Two spin-½ fermions in a harmonic trap with a barrier, in one dimension

Two spin-½ fermions (ħ = m = 1) move in the continuum on the whole line, in the potential v(x) = 0.125x² + 2 exp(−(x − 1)²/0.25). They have the Gaussian repulsion w(r) = 2 exp(−4r²). E is the lowest singlet, and E′ the lowest triplet.

Bounds, including those on v, orbital energies and Onsager's cost, are rounded outwards (lower ones down, upper ones up). Gaps come from the printed numbers.

Cutting the line at ±7 with Neumann conditions can only lower E, and v ≥ 6.125 outside. With one or two particles out there, their repulsion dropped and the rest bounded as below, the energy is at least 0.442 + 6.125 = 6.567 or 2 × 6.125 = 12.250. So a lower bound for |x| < 7 holds on the whole line, up to 6.567.

Inside the cuts, orbitals 1 to 4 have energies of at least 0.442, 1.124, 1.319, 1.993. Dropping w gives E ≥ 2 × 0.442 = 0.884.

Onsager: w is positive definite, so the two particles with countercharges 0.5 and 0.5 at −1.5 and −0.25 have energy ≥ 0, self-terms included. In place of their repulsion, v gains 0.5w(|x + 1.5|) + 0.5w(|x + 0.25|), at a cost of ½(2 + 0.5² + 0.5²)w(0) + 0.25w(1.25) ≤ 2.501. The new levels inside the cuts give E ≥ 2 × 1.014 − 2.501 = −0.473, worse than dropping w.

A preliminary trial state gives E ≤ 1.33. Bazley's inequality w ≥ P[P(w + c)⁻¹P]⁻¹P − c holds for any projection P and shift c > 0. If P keeps the orbital products with energy under the cutoff 1.33 + c, all others stay at or above 1.33, and a finite matrix gives the bound. For the orbitals (1,1) alone, ⟨w⟩ ≈ 0.597 would become 1/2.747 − 0.2 ≈ 0.164 at c = 0.2. The cutoff 1.53 keeps one singlet and gives 1.048. The best trial state's main configurations in the first eight orbitals have these uncertified weights.
orbitals | energy | in that matrix's lowest state | in the best trial state
(1,1) | 2 × 0.442 = 0.884 | 1.0000 | 0.8969
(1,3) | 0.442 + 1.319 = 1.761 | left out | 0.0470
(1,4) | 0.442 + 1.993 = 2.435 | left out | 0.0132
(2,2) | 2 × 1.124 = 2.248 | left out | 0.0109
(2,3) | 1.124 + 1.319 = 2.443 | left out | 0.0101
(3,3) | 2 × 1.319 = 2.638 | left out | 0.0059
(1,2) | 0.442 + 1.124 = 1.566 | left out | 0.0037
all others | – | under 0.0005 | 0.0123

Rayleigh–Ritz with walls at ±7 gives upper bounds, and gaps are relative to w's effect, 0.435.
c | cutoff | Neumann states | lower | upper | gap | time
0.2 | 1.53 | 1 | 1.04 | 1.49 | 103% | 40 ms
1 | 2.33 | 4 | 1.23 | 1.41 | 41% | 40 ms
2 | 3.33 | 10 | 1.283 | 1.356 | 17% | 40 ms
5 | 6.33 | 40 | 1.312 | 1.329 | 3.9% | 50 ms
10 | 11.33 | 119 | 1.3175 | 1.3209 | 0.78% | 70 ms
30 | 31.33 | 448 | 1.318517 | 1.318555 | 0.0087% | 0.32 s
At the fixed cutoff 11.33, c = 0.5 gives 1.28153, c = 5 gives 1.31448, c = 10 gives 1.31755 and c = 11 gives only the omitted states' 11.33 − 11 = 0.33. Altogether 1.318517 ≤ E ≤ 1.318555.

The same method encloses the other state.
state | bound without w (inside the cuts) | main orbitals and weight | lower | upper | minus E
lowest triplet | 1.566 | (1,2), 99% | 1.588995 | 1.589020 | [0.270440, 0.270503]

Other repulsions give:
w | E | E′ − E
0.2 exp(−4r²) | [0.94263, 0.94264] | [0.62708, 0.62710]
0.5 exp(−4r²) | [1.02324, 1.02327] | [0.55018, 0.55022]
exp(−4r²) | [1.14094, 1.14097] | [0.43820, 0.43825]
3 exp(−4r²) | [1.43314, 1.43317] | [0.16391, 0.16399]